Ising model on the tetragonal lattice of chains, with J₁, J₂, W and h

The infinite tetragonal lattice of chains consists of the integer points (x, y, z), with metric R² = 3x² + 3y² + z². Each site has a spin σ = ±1, and H = Σ J σᵢσⱼ + Σ W σᵢσⱼσₖ − Σ h σᵢ, counting each pair once, with couplings labelled by symmetry class. W acts on every image of the straight row (0,0,0), (0,0,1), (0,0,2) (1 per site).

class | R² | example | pairs per site
1 | 1 | (0,0,0) to (0,0,1) | 1
2 | 3 | (0,0,0) to (1,0,0) | 2

Bound the ground-state energy per site, E₀, for (J₁, J₂, W, h) = (4, 1, 2, 15), (3, −1, 1, 4) and (−5, 2, −1, 1).

With spatial averages M = ⟨σ⟩, C = ⟨σᵢσⱼ⟩ and T = ⟨σᵢσⱼσₖ⟩, the energy per site is E = J₁C₁ + 2J₂C₂ + WT − hM. An inequality that holds in every state of a small cluster can be averaged over all the cluster's symmetry images. That makes it a linear constraint on these moments in any configuration, periodic or not. Below, a, b, c, … are the values on a cluster's sites, in order, and brackets give the classes of their pairs. Each step adds a constraint that the last optimum violates, and minimizes E again. The steps were picked from a wider search, with the final certificate known.

For (4, 1, 2, 15), E = −15M + 4C₁ + 2C₂ + 2T. Term by term, E ≥ −23 at the moments (M, C₁, C₂, T) = (1, −1, −1, −1).
On the pair a (0,0,0), b (0,0,1) [in class 1], L₁ = ⟨(1−a)(1−b)⟩ = 1 − 2M + C₁ ≥ 0. It was −2 at the last optimum; now linear programming gives E ≥ −15 at (1, 1, −1, −1).
On (0,0,0), (1,0,0) [in class 2], L₂ = ⟨(1−a)(1−b)⟩ = 1 − 2M + C₂ ≥ 0. It was −2; now E ≥ −11 at (1, 1, 1, −1).
On the straight row a (0,0,0), b (0,0,1), c (0,0,2), add these lines, whose means follow the arrows:
  −(a + c) → −2M
  −(ab + bc) → −2C₁
  2abc → 2T
Over 2³ states the least sum is −2, so L₃ = 1 − M − C₁ + T ≥ 0. It was −2; now E ≥ −9 at (1/3, −1/3, −1/3, −1).
The certificate is E + 9 = 5L₁ + 2L₂ + L₃ + (1 + T), in which no term is negative. From above, a search of periodic cells suggests σ = −1 only where x + y − z ≡ 0 mod 3 (3-site cell). Per cell 2 of 3 and 4 of 6 pairs are antiparallel, which matches the optimum, so E₀ = −9.
Relative to the ordering energy (a uniformly random configuration’s energy minus this one’s), 9, the gap went 156%, 67%, 22%, 0, and dropping one constraint reopens it to 111% (L₁), 22% (L₂) or 22% (L₃). For general couplings the multipliers are (J₁ − 4J₂ + h)/3 on L₁, 2J₂ on L₂, (h − 2J₁ − 4J₂)/3 on L₃ and (2J₁ + 4J₂ + 3W − h)/3 on (1 + T). Varying W alone, the proof holds for W ≥ 1. Below 1 the structure is beaten by σ = +1 everywhere, with moments (1, 1, 1, 1).

For (3, −1, 1, 4), E = −4M + 3C₁ − 2C₂ + T. With L₁ to L₃, E ≥ −6 at (0, −1, 1, −1).
On the sites of L₃, add:
  a + c → 2M
  ab + bc → 2C₁
  2abc → 2T
Over 2³ states the least sum is −2, so L₄ = 1 + M + C₁ + T ≥ 0. It was −1; now E ≥ −16/3 at (1/3, −1/3, 1, −1).
The certificate is E + 16/3 = (7/3)L₁ + (2/3)L₄ + 2(1 − C₂) + (1/3)(1 + T). Take σ = −1 only where z ≡ 0 mod 3 (3-site cell). Per cell 2 of 3 and 0 of 6 pairs are antiparallel, which matches the optimum, so E₀ = −16/3.
Relative to the ordering energy, 16/3, the gap went 13%, 0, and dropping one constraint reopens it to 88% (L₁) or 13% (L₄). For general couplings the multipliers are (J₁ + h)/3 on L₁, (2J₁ − h)/3 on L₄, −2J₂ on (1 − C₂) and (3W + h − 2J₁)/3 on (1 + T). Varying h alone, the proof holds for 3 ≤ h ≤ 6. Below 3 the structure is beaten by σ = −1 only where z ≡ 0 mod 2 (2-site cell), with moments (0, −1, 1, 0).

For (−5, 2, −1, 1), E = −M − 5C₁ + 4C₂ − T. With L₁ to L₄, E ≥ −10 at (0, 1, −1, 1).
On the sites of L₃, add:
  a + c → 2M
  −(ab + bc) → −2C₁
  −2abc → −2T
Over 2³ states the least sum is −2, so L₅ = 1 + M − C₁ − T ≥ 0. It was −1; now E ≥ −9 at (0, 1, −1, 0).
The certificate is E + 9 = L₂ + L₅ + 4(1 − C₁) + 3(1 + C₂). Take σ = −1 only where x + y ≡ 0 mod 2 (2-site cell). Per cell 0 of 2 and 4 of 4 pairs are antiparallel, which matches the optimum, so E₀ = −9.
Relative to the ordering energy, 9, the gap went 11%, 0, and dropping one constraint reopens it to 22% (L₂) or 11% (L₅). As T = −(1/2)L₂ − L₅ + (1 − C₁) + (1/2)(1 + C₂), any configuration within ε of E₀ has −ε ≤ T ≤ (1/4)ε.

The searches whose results were kept took 0.6 s.